An electron in a hexagonal nanocrystal with 24 facets

In nm, the crystal is cut out by x ≤ 4, x − z ≤ 7, x + z ≤ 8 and 2x − z ≤ 10, with their images under rotations by 60° about z. Bound the lowest eigenvalue λ of the continuum −∇² with hard walls, and the confinement energy 38.1λ/m meV for an effective mass of m = 0.067 electron masses.

Bounds are rounded outwards (lower ones down, upper ones up). Gaps, percentages and energies in meV come from the printed bounds.

facet | copies | corners | area | distance from (0, 0, 1/2) | copies×area/distance
x = 4 | 6 | (4, −4√3/3, −2), (4, 4√3/3, −2), (4, 4√3/3, 4), (4, −4√3/3, 4) | 16√3 | 4 | 24√3
x − z = 7 | 6 | (0, 0, −7), (3, √3, −4), (3, −√3, −4) | 3√6 | 15√2/4 | 24√3/5
x + z = 8 | 6 | (4, −4√3/3, 4), (4, 4√3/3, 4), (0, 0, 8) | 16√6/3 | 15√2/4 | 128√3/15
2x − z = 10 | 6 | (3, −√3, −4), (3, √3, −4), (4, 4√3/3, −2), (4, −4√3/3, −2) | 7√15/3 | 21√5/10 | 20√3/3

The volume is 128√3 + 45√3 + 80√3 + 49√3 = 302√3, and a ball of that volume has a lower level (Faber–Krahn), so λ ≥ 0.3950. A trial state that is constant on scaled copies of the surface gives λ ≤ π²Σ(area/distance)/(3×volume) ≈ π²×76.210/(3×523.08), at most 0.4794.

The section at height z has the area S = 98√3 + 28√3 z + 2√3 z² for −7 ≤ z ≤ −4, 50√3 + 10√3 z + √3 z²/2 for −4 ≤ z ≤ −2, 32√3 for −2 ≤ z ≤ 4 and 128√3 − 32√3 z + 2√3 z² for 4 ≤ z ≤ 8. By Faber–Krahn in the plane it costs at least V = (2.4048255…)²π/S, so the lowest level of −f″ + Vf is a lower bound. With each slab's least V, integrate −f″ + Vf = 0.398f downwards from f(8) = 0:

down to z | largest S | V ≥ | −f′/f
7 | 3.464 | 5.24 | 2.26
6 | 13.86 | 1.31 | 1.08
5 | 31.18 | 0.582 | 0.620
4 | 55.43 | 0.327 | 0.335
3 | 55.43 | 0.327 | 0.195
2 | 55.43 | 0.327 | 0.102
1 | 55.43 | 0.327 | 0.027
0 | 55.43 | 0.327 | −0.045
−1 | 55.43 | 0.327 | −0.123
−2 | 55.43 | 0.327 | −0.224
−3 | 55.43 | 0.327 | −0.386
−4 | 42.44 | 0.428 | −0.577
−5 | 31.18 | 0.582 | −0.883
−6 | 13.86 | 1.31 | −0.556
−7 | 3.464 | 5.24 | 2.11

With no node, λ ≥ 0.398. Among states even under x → −x and y → −y, Liu's Crouzeix–Raviart bound (11022 faces) puts the first two levels above 0.399 and 0.622. Given the second, Lehmann–Goerisch turns each Ritz upper bound into a lower one, here with polynomials on 44 tetrahedra:

degree | functions | lower | upper | gap/upper | time
2 | 52 | 0.400 | 0.448 | 11% | 20 ms
3 | 182 | 0.4312 | 0.4328 | 0.37% | 30 ms
4 | 440 | 0.43203 | 0.43243 | 0.093% | 60 ms
6 | 1516 | 0.432277 | 0.432345 | 0.016% | 0.2 s

With 0.432277 ≤ λ ≤ 0.432345, the energy is 245.817 to 245.856 meV, of which Faber–Krahn proves 91% and the slices 92%. The lowest level that is odd under x → −x lies in [0.9627, 0.9683], by the same method, so it is 301.5 to 304.9 meV higher.